Weighted clusters for the spin-1/2 ring-exchange model on a five-coordinated tetragonal net, J = (1, 1), K = 1

Spins 1/2 sit on an infinite five-coordinated tetragonal net. Its 3D cell has four sites (A1 to A4), and A3(0,0,1) is A3 shifted by (0,0,1) cells. Each cell's ten bonds form two symmetry classes:
class 1, J₁ = 1: A1–A3, A1–A3(0,0,1), A1–A4, A1–A4(1,0,0), A2–A3, A2–A3(0,1,0), A2–A4, A2–A4(1,1,−1) (making a connected net)
class 2, J₂ = 1: A1–A2, A3–A4(1,0,−1) (making dimers)
H = Σ J Sᵢ·Sⱼ + K Σ R counts each bond once, with K = 1 and ħ = 1. Each cell has a term R on the rings A1–A3–A2–A4 and A1–A3(0,0,1)–A2(0,−1,1)–A4(1,0,0). It is the cyclic permutation of the four spins plus its inverse. Bound the ground-state energy per site, e.

Bounds are rounded outwards (lower ones down, upper ones up), and a tiny safety margin can shift even round values. Unless stated otherwise, gaps and percentages come from the printed numbers.

Let c₁, c₂ be the means of ⟨S·S⟩ over each class and r that of ⟨R⟩ over the rings. Then e = 2c₁ + 0.5 c₂ + 0.5 r. One bond has S·S = −3/4, 1/4 at total spin 0, 1, with levels −0.75, 0.25. R lies between −2 and 2. Term by term, e ≥ −(5/2) × 0.75 − (1/2) × 2 = −2.8750.

Any state bounds e from above. These repeat a unit along the given cell vectors, perhaps with commuting or disjoint gates on top, so that interval arithmetic can evaluate them on the infinite lattice.
optimized unit | repeated by | e ≤
four unentangled spins | (1,0,0) (0,1,0) (0,0,1) | −0.375 + 10⁻⁶
one 16-site cluster | (2,1,−1) (1,−1,−1) (0,1,−1) | −0.7311
one 16-site cluster joined by four 4-site gates | (2,1,−1) (1,−1,−1) (0,1,−1) | −0.8046

For Anderson's cluster bound, spread one cell's total couplings, 8 for c₁, 2 for c₂ and 2 for r, over the matching terms in a cluster, to make an operator W. Averaged over its symmetry copies, ⟨W⟩ = 4e in the ground state, so e ≥ λ/4 for its lowest eigenvalue λ. The weights can be tuned, and other terms added with weights that cancel over equivalent places, since neither changes that average. These are six of 49 clusters tried with tuned weights, each the best trade-off of bound and simplicity in its size range, except III, picked as a weaker contrast:
I, a class-2 bond with two of its six neighbours: A1, A2, A3, A4
II, A1 with its five neighbours and two further sites: A1, A2, A3(0,0,1), A4(1,0,0), A2(0,−1,1), A1(0,−1,1), A3, A4
III, a class-2 bond with two of its six neighbours and four further sites: A1, A2, A3, A4, A1(−1,0,0), A1(0,0,−1), A2(0,−1,0), A2(−1,−1,1)
IV, a class-2 bond with its six neighbours and two further sites: A1, A2, A3, A4, A3(0,1,0), A3(0,0,1), A4(1,0,0), A4(1,1,−1), A1(0,1,−1), A2(0,−1,1)
V, A1 with its five neighbours and seven further sites: A1, A2, A3(0,0,1), A4(1,0,0), A2(0,−1,1), A3, A4, A3(−1,0,1), A4(1,0,−1), A2(0,−1,0), A2(−1,−1,1), A1(−1,0,0), A1(0,0,−1)
VI, a class-2 bond with its six neighbours and eight further sites: A1, A2, A3, A4, A3(0,1,0), A3(0,0,1), A4(1,0,0), A4(1,1,−1), A1(0,1,−1), A2(0,−1,1), A3(−1,0,1), A4(1,0,−1), A1(−1,0,0), A1(0,0,−1), A2(0,−1,0), A2(−1,−1,1)

The table has certified lower bounds on e, with the number of free weights in brackets. The gap is from a row's best bound to the best trial state's energy, relative to 0.9296, that state's depth below the infinite-temperature energy 0.125.
cluster | sites | bonds by class | equal weights | tuned weights | added pair terms | added four-site terms | gap | seconds
I | 4 | 4+1 | −1.3751 | none free | none free | none free | 61% | <0.1
II | 8 | 8+3 | −1.2976 | −1.1238 (6) | −1.1220 (9) | −1.1075 (21) | 33% | 0.2
III | 8 | 8+1 | −1.5154 | −1.3751 (1) | −1.3751 (2) | none free | 61% | 0.2
IV | 10 | 12+3 | −1.1522 | −1.0819 (4) | −1.0817 (5) | −1.0800 (7) | 30% | 0.2
V | 13 | 16+4 | −1.1838 | −1.0677 (11) | −1.0625 (25) | not run | 28% | 3
VI | 16 | 20+5 | −1.1840 | −1.0583 (8) | −1.0530 (17) | not run | 27% | 21
On VI, tuned weights close 33% of the gap from −1.1840 and added pair terms 1.4%.

Number the sites of VI from 1 to 16. Each row's terms share its weight evenly.
for | terms | equal weight | mean in a ground state of that W | tuned weight
c₁ | 1–3, 1–4, 2–3, 2–4 | 1.6 | −0.172 | 3.09
c₁ | 1–6, 1–7, 2–5, 2–8 | 1.6 | −0.181 | 2.21
c₁ | 3–14, 3–15, 4–13, 4–16 | 1.6 | −0.152 | 1.56
c₁ | 5–9, 6–10, 7–10, 8–9 | 1.6 | −0.311 | 0.78
c₁ | 11–13, 11–16, 12–14, 12–15 | 1.6 | −0.337 | 0.36
c₂ | 1–2 | 0.4 | 0.034 | 0.84
c₂ | 3–12, 4–11 | 0.8 | 0.219 | 0.55
c₂ | 5–8, 6–7 | 0.8 | 0.250 | 0.61
r | 1–3–2–4 | 0.4 | −0.652 | 1
r | 1–6–10–7, 9–5–2–8 | 0.8 | −1.892 | 0.49
r | 13–11–16–4, 14–3–15–12 | 0.8 | −1.880 | 0.51
Equal weights let r be −1.892 on 1–6–10–7 but −0.652 on the equivalent 1–3–2–4. Tuning gives these two terms the weights 0.25 and 1.0, and both means become −1.413 in a mixture of the tuned W's lowest states. For total Sᶻ = 0, 1, 2, 3, 4, W's lowest levels are −4.2341, −4.2339, −4.2275, −4.1903, −4.0781, and no other sector goes below the least of them. With these rounded weights, interval Cholesky factorization proves W ≥ −4.2342, so e ≥ −1.0586. The table's −1.0583 comes from a separate certificate, with the weights tuned to seven decimals.

That optimum still tells apart operators that the lattice makes equivalent. Added terms equalize the sets (a), (b) and (c) in turn, each the best of up to four tried, using four of the nine further free weights.
set | added terms | mean just before its turn | weight
(a) | S·S on 1–5, 1–8, 2–6, 2–7 | 0.012 | 0.333
(a) | S·S on 1–11, 1–12, 2–11, 2–12 | −0.029 | −0.333
(b) | S·S on 1–10, 2–9 | 0.044 | −0.366
(b) | S·S on 3–4 | 0.089 | 0.331
(b) | S·S on 13–16, 14–15 | 0.076 | 0.035
(c) | S·S on 3–9, 3–10, 4–9, 4–10 | −0.026 | −0.129
(c) | S·S on 3–13, 3–16, 4–14, 4–15 | −0.009 | 0.129
The eleven earlier weights are now 3.461, 1.787, 1.778, 0.412, 0.562, 0.753, 0.62, 0.627, 0.958, 0.563, 0.479. With this rounding, W ≥ −4.2136, so e ≥ −1.0534, a gain of 0.0052. With unrounded weights, the three steps bring 44.3%, 50.3% and 5.4% of the gain. The table's −1.0530 comes from a separate certificate, with all 17 free weights tuned to seven decimals.

The best lower bound is the table's entry for VI with added pair terms, whose certificate isn't printed. So −1.0530 ≤ e ≤ −0.8046, which is 0.4296 to 0.6780 below the unentangled state's −0.375. Diagonalizing 20 sites with periods (2,0,−1) (1,1,1) (0,1,−1) gives an uncertified −1.0391.
uncertified mean | optimum of cluster VI | best trial state | difference × coefficient in e
c₁ | −0.1824 | −0.2104 | −0.0560
c₂ | 0.0292 | 0.1577 | 0.0643
r | −1.4057 | −0.9254 | 0.2402
The last column adds up to 0.2485, which differs from cluster VI's gap of 0.2484 owing to rounding.

Retuning cluster V, without added terms, at other values of K gives these bounds, beside its uncertified means:
K | e ≥ | c₁ | c₂ | r
0.25 | −0.5859 | −0.33 | 0.20 | −0.21
0.5 | −0.7219 | −0.23 | 0.14 | −1.32
0.75 | −0.8923 | −0.20 | 0.07 | −1.39
1.25 | −1.2454 | −0.18 | 0.03 | −1.43
1.5 | −1.4241 | −0.18 | 0.02 | −1.43
2 | −1.7836 | −0.17 | 0.01 | −1.44
Used as a trial state at another K, the original ground state has energy e + (0.5 r)(K − 1), which can't be below that row's bound. Since e ≤ −0.8046, K = 2 gives r ≥ (−1.7836 + 0.8046)/0.5 ≥ −1.958 and K = 0.25 gives r ≤ (−0.5859 + 0.8046)/(−0.375) ≤ −0.583.